The Hartree–Fock weight in 4-aminoaniline, from energy moments

4-Aminoaniline, C₆H₈N₂, is the planar ring C(NH₂)–CH–CH–C(NH₂)–CH–CH, numbered 1 to 6 in that order, with N7 on C1 and N8 on C4. The ring atoms lie on a circle in the yz plane, with z pointing from its centre to C1 and numbers increasing from +z towards +y, and outside bonds are radial (120° angles within substituents). Its bonds, and their symmetric copies, are C1–C2 = 1.41, C2–C3 = 1.40, C1–N7 = 1.39, N–H = 1.01 and C–H = 1.09 Å. Ĥ is the Coulomb Hamiltonian of 10 π electrons (48 more are frozen) in 8 orbitals: π₁² π₂² π₃² π₄² π₅² of Hartree–Fock (RHF) in cc-pVDZ, and the 3 virtual π combinations closest to the STO-3G space. Its rounded integrals define a finite-basis problem, not the continuum one. Energies are in mEh, with totals counted from E(RHF) = −340.777 Eh. The Fock levels are π₁ −527 (17% each on C1 and C4), π₂ −478 (32% each on N7 and N8), π₃ −384 (32% each on N7 and N8), π₄ −327, π₅ −236 (17% each on C1 and C4), π₆ 248, π₇ 286 (33% each on C1 and C4) and π₈ 485 (18% each on C1 and C4). Percentages are uncertified weights of orbitals on atoms and, below, of vectors in excitations i → a of the RHF determinant (only the largest are listed).

ψ is the lowest of 320 ¹Ag states (in D₂h), with energy E₀. Bound w = |⟨Φ|ψ⟩|², for the RHF determinant Φ, from its Lanczos coefficients a_k (diagonal) and b_k, which encode its energy moments, and a sharp floor under the second level. Bounds are rounded outwards. Widths are taken from the printed bounds; other table entries, intermediate steps and diagnostics use unrounded values.

As exceptions, (V/D)², the share of the variance and the share of the slack come from the printed numbers.

The second ¹Ag level (25% π₅ → π₈), rounded down, is β = 295. A verified Cholesky factorization of Ĥ − β plus a rank-one term proves that only ψ lies below it (this step needs the whole matrix, and is not timed below). So w is Φ's whole weight below 295. These are the heaviest excitations in ψ, each with the norm V and mean energy D of its part of ĤΦ, and the first-order weight (V/D)² (all uncertified):
excitation | coupling V | energy D | (V/D)² | weight in ψ
π₄ π₅ → π₆ π₇ | 88 | 726 | 0.015 | 0.020
π₄² → π₆² | 80 | 663 | 0.015 | 0.016
π₅² → π₇² | 62 | 627 | 0.0098 | 0.011
π₃ π₄ → π₆ π₈ | 60 | 1116 | 0.0029 | 0.0059
π₁ π₄ → π₆ π₈ | 59 | 1200 | 0.0024 | 0.0056

Their V² make up 48% of the variance, b₁² = 227.71². With a₁ = 0, Cantelli's inequality gives w ≥ 295²/(295² + 227.71²) ≈ 0.626. Next, a₂ = 880.23, so the Ritz values are 440.115 ∓ √(440.115² + 227.71²) = −55.42 and 935.65. As E₀ is below the first, averaging (Ĥ − 935.65)² in Φ gives w ≤ (227.71² + 935.65²)/991.07² ≈ 0.945 (Gauss). For the other side, the pivots of the Lanczos matrix minus β start from d₁ = −295, with d₂ = 880.23 − 295 + 227.71²/295 = 761.0. Closing the chain with a* = β + b₂²/d₂ = 295 + 406.99²/761.0 = 512.7 makes β an eigenvalue, with the levels −76.7, 295 and 1174.6 (Gauss–Radau) and the lowest eigenvector (1, −0.3369, 0.2326). No spectrum with these moments has less weight below β (Chebyshev–Markov–Stieltjes), so w ≥ 1/(1 + 0.3369² + 0.2326²) ≈ 0.856.

Repeating this for 7 steps (0.3 ms to find a_k and b_k), the lowest levels also enclose E₀ (Lehmann, Ritz). The last column uses the uncertified w = 0.91148:
k | a_k | b_k | d_k | a* | E₀ ≥ | E₀ ≤ | w ≥ | w ≤ | width/(1 − w)
1 | 0 | 228 | −295 | 119 | −175.8 | 0 | 0.626 | 1 | 4.2
2 | 880 | 407 | 761 | 513 | −76.8 | −55.4 | 0.856 | 0.945 | 1.0
3 | 1272 | 637 | 760 | 830 | −68.1 | −63.2 | 0.894 | 0.923 | 0.33
4 | 1785 | 712 | 955 | 827 | −66.2 | −65.0 | 0.9065 | 0.9144 | 0.089
5 | 1901 | 804 | 1074 | 897 | −65.68 | −65.41 | 0.9099 | 0.9122 | 0.026
6 | 2450 | 933 | 1553 | 855 | −65.541 | −65.485 | 0.91110 | 0.91166 | 0.0063
7 | 2365 | 1112 | 1510 | 1113 | −65.515 | −65.499 | 0.91137 | 0.91155 | 0.0020

At k = 3, 60% of the slack is in the lower bound, whose spectrum puts 0.059 at 295. The true second level has 1.7×10⁻⁸, and the heaviest excited levels have 0.031 at 455 (33% π₄ π₅ → π₆ π₇), 0.0076 at 514 (37% π₁ → π₇) and 0.0082 at 865 (29% π₃ π₅ → π₇ π₈), uncertified. Lowering β to 115 or 7 would leave w ≥ 0.837 or 0.592. Knowing E₀ = −65.51 would give Eckart's w ≥ 295/360.51 ≈ 0.818, and Gordon's w ≤ 1/(1 + (65.51/227.71)²) ≈ 0.924, and then [0.900, 0.914] at k = 2, [0.9088, 0.9119] at k = 3 and [0.91088, 0.91155] at k = 4.